The first gap of a non-separable two-dimensional optical lattice, without searching the zone

An atom in the infinite continuum has H = −(∂x² + 1.5∂y²) + V, of period 2π in each coordinate, with

V = −1.5 C₁ − C₂ + 0.5 C₃ + 0.4 C₄ + 0.1 C₅ + 0.2 C₆
C₁ = cos x
C₂ = cos y
C₃ = cos 2x
C₄ = cos 2y
C₅ = cos 2x cos y
C₆ = cos x cos 2y

All quantities are dimensionless, and Eₙ(k) is the nth Bloch level. Bound Δ = min E₂(k) − max E₁(k).

Bounds are rounded outwards (lower ones down, upper ones up). Percentages and bounds on Δ come from the printed numbers.

First compare with separable potentials. For factors in [−1, 1], a product falls short of 1 by at most the sum of their shortfalls, and is at most the mean of their squares. Both bounds are exact at the origin:

−1 + cos 2x + cos y ≤ C₅ ≤ 1/2 + (1/4) cos 4x + (1/4) cos 2y
−1 + cos x + cos 2y ≤ C₆ ≤ 1/2 + (1/4) cos 2x + (1/4) cos 4y
V ≥ V₋ = −0.3 − 1.3 cos x + 0.6 cos 2x − 0.9 cos y + 0.6 cos 2y
V ≤ V₊ = 0.15 − 1.5 cos x + 0.55 cos 2x + 0.025 cos 4x − cos y + 0.425 cos 2y + 0.05 cos 4y

Their bands are sums of one-dimensional bands, whose edges are periodic or antiperiodic levels. Leaving out the constants:

axis | V₋: band 1 starts above | V₋: band 2 starts above | V₊: band 1 ends below
x | −0.480 | 0.407 | −0.583
y | −0.215 | 0.616 | −0.151

So E₁ ≤ 0.15 − 0.583 − 0.151 = −0.584 and, exciting along y, E₂ ≥ −0.3 − 0.48 + 0.616 = −0.164. That proves Δ ≥ 0.42.

Next put walls at x, y = ±π. Every Bloch state is allowed by free (Neumann) walls, and every state within hard (Dirichlet) walls obeys any Bloch condition. So at all k, E₂ is at least the second free level N₂, and E₁ at most the first hard level D₁. The box's states separate by parity. Term by term V ≥ −(1.5×1 + 1×1 + 0.5×1 + 0.4×1 + 0.1×1 + 0.2×1) = −3.7, and subdividing the cell proves V ≥ v = −1.84.

The factor cosⁿ(x/2) vanishes on the walls, and has ⟨−∂x²⟩ = n²/(8n − 4) and ⟨cos hx⟩ = n!²/[(n − h)!(n + h)!]. The product with n = 2 and 1 has kinetic energy 1/3 + 3/8, and ⟨C₁⟩ = 2/3, ⟨C₂⟩ = 1/2, ⟨C₃⟩ = 1/6, ⟨C₄⟩ = 0, ⟨C₅⟩ = 1/12 and ⟨C₆⟩ = 0. So D₁ ≤ −0.700, which with the bound from V₋ gives Δ ≥ 0.536.

N₂ is the least of the second all-even free level and the other parities' lowest ones. To see how one is bounded, take the lowest that is odd only in y.

function | kinetic energy t | mean square
f₁ = sin(y/2) | 0.375 | 1/2
f₂ = cos x sin(y/2) | 1.375 | 1/4
f₃ = sin(3y/2) | 3.375 | 1/2
f₄ = cos 2x sin(y/2) | 4.375 | 1/4
f₅ = cos x sin(3y/2) | 4.375 | 1/4
f₆ = cos 2x sin(3y/2) | 7.375 | 1/4
f₇ = cos 3x sin(y/2) | 9.375 | 1/4
f₈ = sin(5y/2) | 9.375 | 1/2
f₉ = cos x sin(5y/2) | 10.375 | 1/4
f₁₀ = cos 3x sin(3y/2) | 12.375 | 1/4
f₁₁ = cos 2x sin(5y/2) | 13.375 | 1/4

C₁f₁ = f₂
C₂f₁ = −(1/2) f₁ + (1/2) f₃
C₃f₁ = f₄
C₄f₁ = −(1/2) f₃ + (1/2) f₈
C₅f₁ = −(1/2) f₄ + (1/2) f₆
C₆f₁ = −(1/2) f₅ + (1/2) f₉
Vf₁ = 0.5 f₁ − 1.5 f₂ − 0.7 f₃ + 0.45 f₄ − 0.1 f₅ + 0.05 f₆ + 0.2 f₈ + 0.1 f₉
C₁f₂ = (1/2) f₁ + (1/2) f₄
C₂f₂ = −(1/2) f₂ + (1/2) f₅
C₃f₂ = (1/2) f₂ + (1/2) f₇
C₄f₂ = −(1/2) f₅ + (1/2) f₉
C₅f₂ = −(1/4) f₂ + (1/4) f₅ − (1/4) f₇ + (1/4) f₁₀
C₆f₂ = −(1/4) f₃ − (1/4) f₆ + (1/4) f₈ + (1/4) f₁₁
Vf₂ = −0.75 f₁ + 0.725 f₂ − 0.05 f₃ − 0.75 f₄ − 0.675 f₅ − 0.05 f₆ + 0.225 f₇ + 0.05 f₈ + 0.2 f₉ + 0.025 f₁₀ + 0.05 f₁₁

Orthogonal to f₁ and f₂, H ≥ t + v ≥ 3.375 − 1.84 = 1.535. So E = −0.08 is a lower bound if the Schur complement of H − E on f₁ and f₂ is nonnegative. Each other function lowers that by at most the product of its couplings over t + v − E, which leaves 1/2 × [[a, b], [b, c]], with
a = 0.955 − 0.49/1.615 − 0.10625/2.615 − 0.00125/5.615 − 0.04/7.615 − 0.005/8.615 ≥ 0.604
c = 1.09 − 0.0025/1.615 − 0.5090625/2.615 − 0.00125/5.615 − 0.0278125/7.615 − 0.02/8.615 − 0.0003125/10.615 − 0.00125/11.615 ≥ 0.887
|b| = |−0.75 − 0.035/1.615 + 0.135/2.615 + 0.00125/5.615 − 0.01/7.615 − 0.01/8.615| ≤ 0.723
As a > 0 and ac ≥ b², this level is at least −0.08. That is above the −0.164 from V₋.

In large bases of sines and cosines, Ritz's method and a Schur complement, with V ≥ −1.84 on the omitted functions, give:

walls | first function | its energy | lowest level | second level
free | 1 | 0 | [−0.859, −0.858] | [1.269, 1.270]
free | sin(y/2) | 0.875 | [0.04705, 0.04706] | –
free | sin(x/2) | 1 | [0.164, 0.165] | –
free | sin(x/2) sin(y/2) | 1.875 | [1.137, 1.138] | –
hard | cos(x/2) cos(y/2) | −0.625 | [−0.72988, −0.72987] | –

So N₂ ≥ 0.04705, from the sin(y/2) level, D₁ ≤ −0.72987, and Δ ≥ 0.77692. Conversely, E₂ ≤ 0.04706 at k = (0, 1/2) and E₁ ≥ −0.72988 at (1/2, 1/2), so Δ ≤ 0.77694. Reflected in the walls, a box's states are Bloch states, and here the walls lose nothing within the precision. Smaller bases, with at least one function for each level, fall short of that upper bound on Δ as follows.

kinetic energy up to | free functions | N₂ ≥ | D₁ ≤ | Δ ≥ | relative shortfall | time
1 | 5 | −1.11 | −0.62 | −0.49 | 163% | 9 ms
2.5 | 10 | −0.07 | −0.62 | 0.55 | 29% | 19 ms
5 | 17 | 0.046 | −0.720 | 0.766 | 1.4% | 11 ms
10 | 33 | 0.0467 | −0.7288 | 0.7755 | 0.19% | 9 ms
20 | 60 | 0.04704 | −0.72986 | 0.77690 | 0.0051% | 12 ms

Moving one pair of walls to 0 and 2π gives N₂ ≥ −0.841 and D₁ ≤ 0.264 for x; N₂ ≥ −0.75 and D₁ ≤ 0.064 for y. Each of these fails to separate the bands.